How much frustration a ferromagnet on a modulated body-centred cubic lattice survives, J = (J₁, −0.25, −1, −0.5)

Spins 1/2 sit on an infinite body-centred cubic lattice with a periodic pattern of couplings. Its 3D cell has four sites (A1 to A4), and A2(1,1,0) is A2 shifted by (1,1,0) cells. Each cell's 16 bonds form four symmetry classes:
class 1, J₁ > 0: A1–A4, A2–A3 (making dimers)
class 2, J₂ = −0.25: A1–A2, A1–A2(1,1,0), A3–A4(0,0,−1), A3–A4(−1,−1,−1) (making chains)
class 3, J₃ = −1: A1–A4(−1,−1,0), A2–A3(−1,−1,0) (making dimers)
class 4, J₄ = −0.5: A1–A1(1,0,0), A1–A1(0,1,0), A2–A2(1,0,0), A2–A2(0,1,0), A3–A3(1,0,0), A3–A3(0,1,0), A4–A4(1,0,0), A4–A4(0,1,0) (making sheets)
H = Σ J Sᵢ·Sⱼ counts each bond once, with ħ = 1. Bound J₁*, the largest J₁ at which the fully polarized state is a ground state.

Bounds are rounded outwards (lower ones down, upper ones up), and a tiny safety margin can shift even round values. Gaps come from the printed bounds.

Let p₁, p₂, p₃, p₄ average the singlet projector Π = 1/4 − S·S by class. A cell's energy exceeds the polarized state's by −2J₁p₁ + p₂ + 2p₃ + 4p₄. Three spins obey aΠ₁₂ + bΠ₂₃ ≥ Π₁₃/(1/a + 1/b) for a, b > 0, like conductances in series. The path A1–A4(−1,−1,0)–A4(0,−1,0)–A4 spans a class-1 bond. Sharing each ferromagnetic coupling among that path's symmetry copies gives 1 to its one class-3 bond and 1 to each of its two class-4 bonds. So J₁* ≥ 1/(1 + 2 × 1) = 1/3.

To test magnons of long wavelength, tilt the spins by small angles proportional to u = 0, −3, 7, 10 on A1, A2, A3, A4, growing by 3, 3 and 0 per cell along the axes. A bond's Π is then proportional to (Δu)², and by class Σ(Δu)² is 2 × 10² = 200, 4 × 3² = 36, 2 × 4² = 32 and 8 × 3² = 72. So J₁* ≤ (0.25 × 36 + 32 + 0.5 × 72)/200 = 77/200 = 0.385.

A search for compact bound states of two, three or four magnons found none that beats one magnon.

Spread the coefficients of −2J₁p₁ + p₂ + 2p₃ + 4p₄ over a cluster to make an operator W, perhaps with added terms whose weights cancel over equivalent places. If W ≥ 0, then summing its symmetry copies shows that no state lies below the polarized one, so J₁* ≥ J₁. Here is one of 12 clusters tried with tuned weights, the best trade-off of bound and simplicity in its size range:
I, a square with three of its 22 neighbours: A1, A2, A3, A2(1,1,0), A3(−1,−1,0), A2(1,0,0), A2(0,1,0)
The table has the best J₁ at which a search by Newton's method certified each, to 0.001, with the number of free weights in brackets.
cluster | sites | equal weights | tuned weights | added pair terms | added four-site terms | gap relative to 0.385 | seconds
I | 7 | 0.277 | 0.384 (3) | 0.384 (4) | none free | 0.26% | 0.2

At J₁ = 0.38, number the sites of I from 1 to 7 and share out these weights evenly:
Π, class 1, total −0.76: −0.76 over 2–3
Π, class 2, total 1: 0.5 over 1–2; 0.5 over 1–4
Π, class 3, total 2: 0.01 over 2–5; 1.99 over 3–4
Π, class 4, total 4: 2 over 2–6, 2–7; 2 over 4–6, 4–7
Interval Cholesky factorization proves W ≥ 0.0037 outside the polarized multiplet, where it vanishes, so J₁* ≥ 0.38. The table's 0.384 comes from a separate certificate at that J₁, with the weights tuned to seven decimals.

The best lower bound is the table's entry for I with tuned weights, whose certificate isn't printed. So 0.384 ≤ J₁* ≤ 0.385. The two sides are only 0.001 apart.